A wire with seven sharp bends

A hard-walled strip of width 1 has mitred corners. Its centre line comes from infinity, turns 150° left at A, runs 4.5, turns 135° right at B, runs 3, turns 105° left at C, runs 1.5, turns 90° right at D, runs 2.5, turns 75° left at E, runs 2.5, turns 90° right at F, runs 2, turns 30° left at G, and goes on for ever. Bound the eigenvalues λₙ of −∇² below the continuum's edge π².

Bounds are rounded outwards (lower ones down, upper ones up), and the sector's radius is rounded down. Gaps and binding energies come from the printed numbers.

A 30° sector of radius 3.863 fits into the outer corner at A, out to the inner corner. The first zero of J₆ is below 9.937, so λ₁ ≤ (9.937/3.863)² ≤ 6.618, which is already below the edge.

Let the two leads start 1/4 beyond the first and last inner corners. Cut each lead off. A hard wall at the cut raises the levels. A Robin wall with the coefficient κ = √(t − ε), where t is that lead's threshold, can only lower any level that lies below the energy ε. With ε at the edge, finite elements (Lehmann–Goerisch from below, Ritz from above) bracket the count:

lead kept, in widths | Robin levels ≥ | hard levels ≤ | count | time
0 | 5.648, 6.971, 8.364, 9.074, 9.670, 10.16 | 6.017, 6.974, 8.367, 9.142, 9.724, 10.46 | 5 | 0.8 s
1/2 | 5.799, 6.971, 8.364, 9.093, 9.676, 10.14 | 5.855, 6.974, 8.367, 9.123, 9.711, 10.44 | 5 | 1.0 s
3/2 | 5.821, 6.971, 8.364, 9.104, 9.683, 10.04 | 5.832, 6.974, 8.367, 9.111, 9.699, 10.34 | 5 | 0.9 s

Putting ε at each level gives the lower bounds below, and trial tails that decay at the rate κ give the upper ones. Binding is the edge minus the upper bound.

n | κ | lower | upper | binding/edge | gap/binding
1 | 2.009 | 5.817 | 5.829 | 40.9% | 0.30%
2 | 1.701 | 6.97284 | 6.97307 | 29.3% | 0.0079%
3 | 1.225 | 8.3650 | 8.3662 | 15.2% | 0.080%
4 | 0.8724 | 9.10806 | 9.10818 | 7.71% | 0.016%
5 | 0.4226 | 9.69078 | 9.69091 | 1.81% | 0.073%

The earlier Robin levels give the slightly better λ₁ ≥ 5.821.

By these tables, exactly five levels lie below the edge. By the same method, a lone bend has its lowest level in [9.8597, 9.8599] at 30°, [9.5159, 9.5166] at 75°, [9.1690, 9.1702] at 90°, [8.6429, 8.6454] at 105°, [6.9769, 6.9784] at 135° and [5.8233, 5.8309] at 150°. So by the upper bounds λ₁ binds 1.00 times as strongly as the sharpest bend alone. The table gives the trial probabilities (uncertified).

n | AB | BC | CD | DE | EF | FG | both ends
1 | 50.1% | <0.1% | <0.1% | <0.1% | <0.1% | <0.1% | 49.9%
2 | 49.2% | 50.3% | 0.3% | <0.1% | <0.1% | <0.1% | 0.2%
3 | 1.2% | 30.7% | 51.2% | 16.6% | 0.3% | <0.1% | <0.1%
4 | <0.1% | 0.5% | 0.3% | 5.9% | 51.2% | 40.0% | 2.1%
5 | 0.3% | 7.3% | 3.9% | 46.4% | 24.7% | 12.9% | 4.5%